Quantum Max Cut on a polyhedron of 12 triangles and 3 quadrilaterals, with weights

On 11 qubits, hᵢⱼ = (1 − SWAPᵢⱼ)/2 projects on a singlet. Bound the top eigenvalue λ of Σ w hᵢⱼ over the 24 edges:
w = 2 on 2–4, 4–6, 4–11, 7–8, 7–9, 7–10, 8–9, 8–10, 9–10
w = 1 on 1–2, 1–4, 1–6, 2–3, 2–7, 2–9, 3–4, 3–11, 4–5, 5–6, 5–11, 6–7, 6–10, 9–11, 10–11

Bounds are rounded outwards (lower ones down, upper ones up). Percentages come from the printed bounds, and the share of λ that the matching achieves is rounded down.

Any state's score bounds λ from below. A maximum cut, {1,3,4,5,7,9,10} | {2,6,8,11}, misses 1–4, 3–4, 4–5, 7–9, 7–10, 9–10, and scores 24/2 as a product state. Singlets on the matching 1–2, 4–11, 5–6, 7–8, 9–10 leave 1/4 on the other edges, and score 8 + 25/4 = 14.25.

From above, a star of d edges has Σh ≤ (d+1)/2, so the positive parts of 2⟨h⟩ − 1 form a fractional matching. Its dual, yᵢ + yⱼ ≥ w with y = 1 on {2,4,6…11} (0 elsewhere), gives λ ≤ (33 + 8)/2 = 20.5.

Squares of Hermitian operators are nonnegative, and expand by h² = h and {hᵢⱼ, hᵢₖ} = (hᵢⱼ + hᵢₖ − hⱼₖ)/2. Images are under the 6 symmetries generated by (1 3)(6 11)(7 9) and (2 6)(3 5)(9 10).
  (8 − 3(h₁,₂ + h₂,₃) − 4h₂,₄ − 2(h₂,₇ + h₂,₉))² = 64 − 22.5(h₁,₂ + h₂,₃) − 28h₂,₄ − 16(h₂,₇ + h₂,₉) − 4.5h₁,₃ − 6(h₁,₄ + h₃,₄) − 3(h₁,₇ + h₁,₉ + h₃,₇ + h₃,₉) − 4(h₄,₇ + h₄,₉) − 2h₇,₉, weight 11, 3 images
  (5 − (h₁,₄ + h₃,₄ + h₄,₅) − 2(h₂,₄ + h₄,₆ + h₄,₁₁))² ≤ 25 − 5(h₁,₄ + h₃,₄ + h₄,₅) − 9(h₂,₄ + h₄,₆ + h₄,₁₁) − (h₁,₂ + h₁,₆ + h₂,₃ + h₃,₁₁ + h₅,₆ + h₅,₁₁) (non-edges dropped), weight 27
  (5 − (h₂,₇ + h₆,₇) − 3(h₇,₈ + h₇,₉ + h₇,₁₀))² = 25 − 4(h₂,₇ + h₆,₇) − 9(h₇,₈ + h₇,₉ + h₇,₁₀) − 0.5h₂,₆ − 1.5(h₂,₈ + h₂,₉ + h₂,₁₀ + h₆,₈ + h₆,₉ + h₆,₁₀) − 4.5(h₈,₉ + h₈,₁₀ + h₉,₁₀), weight 19, 3 images
  (3 − 2(h₇,₈ + h₈,₉ + h₈,₁₀))² = 9 − 4(h₇,₈ + h₈,₉ + h₈,₁₀) − 2(h₇,₉ + h₇,₁₀ + h₉,₁₀), weight 55
  (3 − 2(h₁,₂ + h₁,₄ + h₂,₄))² = 9 − 6(h₁,₂ + h₁,₄ + h₂,₄), weight 1, 6 images
The weighted sum is ≥ 0, with constant 3×11×64 + 27×25 + 3×19×25 + 55×9 + 6×9 = 4761. Dropping non-edges, each coefficient of −h should reach 281w:
  1–2, 1–6, 2–3, 3–11, 5–6, 5–11: 11×22.5 + 27×1 + 6 = 280.5, short by 0.5 each
  1–4, 3–4, 4–5: 2×11×6 + 27×5 + 2×6 = 279, short by 2 each
  2–4, 4–6, 4–11: 11×28 + 27×9 + 2×6 = 563
  2–7, 2–9, 6–7, 6–10, 9–11, 10–11: 11×16 + 19×4 + 19×1.5 = 280.5, short by 0.5 each
  7–8, 8–9, 8–10: 19×9 + 2×19×4.5 + 55×4 = 562
  7–9, 7–10, 9–10: 11×2 + 2×19×9 + 19×4.5 + 55×2 = 559.5, short by 2.5 each
Since h ≤ 1, λ ≤ (4761 + 19.5)/281 < 17.0125.

Diagonalization certifies 15.68134 ≤ λ ≤ 15.68135. Measured from the lower end, the stars are 31% off and these squares 8.5%. At level k of a hierarchy, a semidefinite program finds the best sum of squares of degree-k polynomials in Paulis or swaps:
  Pauli level 1 (16 moments): λ ≤ 20.4001, 30% off
  swap level 1 (208 moments): λ ≤ 15.9837, 1.9% off
  Pauli level 2 (208 moments, 0.2 s): λ ≤ 15.8441, 1.0% off
  swap level 1 plus products of two edges (1230 moments, 7 s): λ ≤ 15.68204, 0.0045% off

Uncertified ⟨h⟩ at swap level 1 (in brackets, one of several top eigenstates, symmetrized), for one edge of each symmetry class: 0.58 (0.62) on 1–2, 0.17 (0.09) on 1–4, 0.62 (0.64) on 2–4, 0.42 (0.32) on 2–7, 0.51 (0.48) on 7–8, 0.45 (0.49) on 7–9. The relaxation puts 4.020 on the 10 pairs within {2,7,8,9,10}, where a total spin ≥ 1/2 allows (5 − 1)(5 + 3)/8 = 4. That constraint with its symmetry images gives 15.9684, closing 5% of the gap.

Total spin 11/2 scores 0. For each lower total spin S, the top eigenvalue, and its bound from swap level 1 with ⟨hS²⟩ = S(S+1)⟨h⟩ imposed:
  S = 9/2, irrep [10,1], dimension 11 − 1 = 10: x/2 ≈ 5.762, where x³ − 22x² + 136x − 176 = 0; bound 5.763
  S = 7/2, irrep [9,2], dimension 55 − 11 = 44: 10.567; bound 10.640
  S = 5/2, irrep [8,3], dimension 165 − 55 = 110: 13.348; bound 13.585
  S = 3/2, irrep [7,4], dimension 330 − 165 = 165: 14.893; bound 15.290
  S = 1/2, irrep [6,5], dimension 462 − 330 = 132: 15.681; bound 15.968
Only S = 1/2 has a bound reaching λ.

By the printed squares alone, the matching achieves 14.25/17.0125 ≥ 83.7% of λ.